Josephson array at offset charge 1/2 on the kagome bilayer: moment bootstrap

On the infinite kagome bilayer (one layer directly above the other), each site has a phase θ and an integer charge n = −i∂/∂θ. A site has 4 in-plane bonds and 1 interlayer bond. With ν = n − 1/2 and θ_ij = θ_i − θ_j,
H = ½ Σ ν_i² + (1/8) Σ_⟨ij⟩ ν_i ν_j − (1/3) Σ_in-plane cos θ_ij − (1/3) Σ_interlayer cos θ_ij.
Bound the ground-state energy per site, e.

Bounds and proved ranges are rounded outwards (lower ends down, upper ends up). Gaps come from the rounded bounds.

A first lower bound is an uncertainty relation. Let C + iS = (1/3) Σ_in-plane exp i(θ − θ_j) + (1/3) exp i(θ − θ_interlayer) around a site, so that C² + S² ≤ 25/9. For A = ν − i(0.8)S, A†A ≥ 0 reads ν² ≥ 0.8C − 0.64S². Using 2ν_i ν_j ≥ −ν_i² − ν_j², a site's energy is at least (3/16)ν² − ½C ≥ 0.12C² − 0.35C − 1/3, so e ≥ −113/192. Using instead ν² ≥ 1/4 and C ≤ 5/3 gives −151/192.

Trial states give the upper bounds −0.255 from a mean-field product with ⟨n⟩ = 0.50 and |⟨exp iθ⟩| = 0.78; −0.270 from a product of clusters of 3 sites.

The bootstrap works with the moments of a large periodic lattice's ground state, which stays a ground state when averaged over the space group, complex conjugation, the global phase and (θ, ν) → (−θ, −ν). Let 1 be a neighbour of site 0 across an in-plane bond and 2 be a neighbour across an interlayer bond, and average over the choices. Products are Weyl-ordered. Then
e = ½⟨ν²⟩ + ¼⟨ν₀ν₁⟩ + (1/16)⟨ν₀ν₂⟩ − (2/3)⟨cos(θ₀ − θ₁)⟩ − (1/6)⟨cos(θ₀ − θ₂)⟩.
Minimizing this under constraints that the ground state obeys gives a lower bound. For any operators O, the matrix ⟨O†O′⟩ is positive (positivity), and ⟨[H, O]⟩ = 0 (stationarity). As no O can lower the energy, the matrix G(O, O′) = ½⟨O†[H, O′] + O′†[H, O]⟩ is positive too (stability). For example,
G(ν, ν) = (2/3)⟨cos(θ₀ − θ₁)⟩ + (1/6)⟨cos(θ₀ − θ₂)⟩
G(exp(iθ), exp(iθ)) = 1/2

The first rung is positivity for the operators 1, ν₀, and ν_j and exp ±iθ_0j for the 5 neighbours j of site 0. Later rungs add stationarity and stability, which grow with the moments in use, and these groups of operators (not counting any that the first rung has):
phases (18 operators): exp iθ within two steps
far (48 operators): ν and exp iθ_ij on bonds with an end within one step
two-step (44 operators): exp iθ_ik for two-step paths ijk that contain site 0
doubles (70 operators): exp 2iθ_ij on bonds at site 0, and exp ±i(θ_ji + θ_jk) for paths ijk that contain site 0
kicks (32 operators): exp iθ_i times 1, ν_i, ν_j or exp iθ_ij on the same bonds
currents (20 operators): ν_i exp ±iθ_ij there
integers: ⟨O†N(N − 1)O′⟩ is positive for phase factors O, as N = n₀ or n₀ + n_j is a whole number
Each dual certificate is checked in interval arithmetic. Its residual is controlled by a priori bounds from ⟨ν²⟩ ≤ 5.6, which holds because e is at most the energy of n = 0.

Each row keeps the earlier constraints. Where there was a choice, the first column shows the gap that each candidate would leave, and the best was taken. Gaps to −0.270 are relative to the best trial state's gain over the state n = 0, which is 13/64 + 0.270 ≈ 0.473.
gap if added | added | moments | largest matrix | e ≥ | gap | seconds (other candidates excluded)
– | first rung | 17 | 17 | −0.402 | 28% | 0.02
phases 28%, far 24%, two-step 22%, doubles 18%, kicks 17%, currents 17%, integers 28%, stationarity 28%, stability 28% | kicks | 55 | 32 | −0.351 | 17% | 0.02
phases 15%, far 14%, two-step 16%, doubles 17%, currents 17%, integers 17%, stationarity 17%, stability 15% | far | 129 | 65 | −0.337 | 14% | 0.08
phases 14%, two-step 14%, doubles 14%, currents 12%, integers 14%, stationarity 14%, stability 14% | currents | 165 | 85 | −0.329 | 12% | 0.2
phases 12%, two-step 12%, doubles 11%, integers 12%, stationarity 12%, stability 12% | doubles | 562 | 155 | −0.320 | 11% | 1
phases 11%, two-step 10%, integers 11%, stationarity 10%, stability 11% | two-step | 861 | 195 | −0.318 | 10% | 3
phases 10%, integers 10%, stationarity 10%, stability 10% | integers | 1219 | 195 | −0.318 | 10% | 3
phases 10%, stationarity 9.9%, stability 10% | stationarity | 1219 | 195 | −0.317 | 9.9% | 4
phases 9.9%, stability 9.5% | stability | 3132 | 195 | −0.315 | 9.5% | 39
– | phases | 3274 | 195 | −0.315 | 9.5% | 42
The last rung has 107 stationarity equations. Its gap is 11% without far, 11% without doubles, 11% without currents, 10% without stationarity, 9.9% without stability, 9.7% without two-step and still 9.5% without any one of phases, integers or kicks.

Some optimal moments of the first and last rungs follow. They are uncertified, and quantities at an optimum use their unrounded values. Extremizing a moment on the last rung, with the energy held below the best trial state's, proves a range for it. A dash marks a first-rung moment that isn't in e, or a range that wasn't calculated.
moment | first rung | last rung | proved range
⟨ν²⟩ | 0.36 | 0.52 | 0.42 to 0.69
⟨cos(θ₀ − θ₁)⟩ | 0.67 | 0.66 | 0.53 to 0.70
⟨cos(θ₀ − θ₂)⟩ | 0.68 | 0.66 | 0.33 to 0.70
⟨ν₀ν₁⟩ | −0.073 | −0.092 | –
⟨cos(2θ₀ − 2θ₁)⟩ | – | 0.180 | –
In all, −0.315 ≤ e ≤ −0.270. Fitted to the last rung's moments, the operator A ≈ ν₀ − 0.36i Σ_in-plane sin θ_0j − 0.39i Σ_interlayer sin θ_0j + 0.091i Σ_in-plane sin 2θ_0j + 0.1i Σ_interlayer sin 2θ_0j has ⟨A†A⟩ = 0.0030 before rounding, against 0.52 for its first term alone, so its square is a nearly tight constraint.

With kicks, far, currents, doubles and two-step added, at other Josephson couplings:
factor | e ≥ | trial state's e | ⟨ν²⟩
1/4 | −0.014 | 0.054 | −0.01 to 0.42
1/2 | −0.084 | −0.036 | 0.02 to 0.56
2 | −0.902 | −0.842 | 0.46 to 1.23
4 | −2.221 | −2.138 | 0.75 to 1.81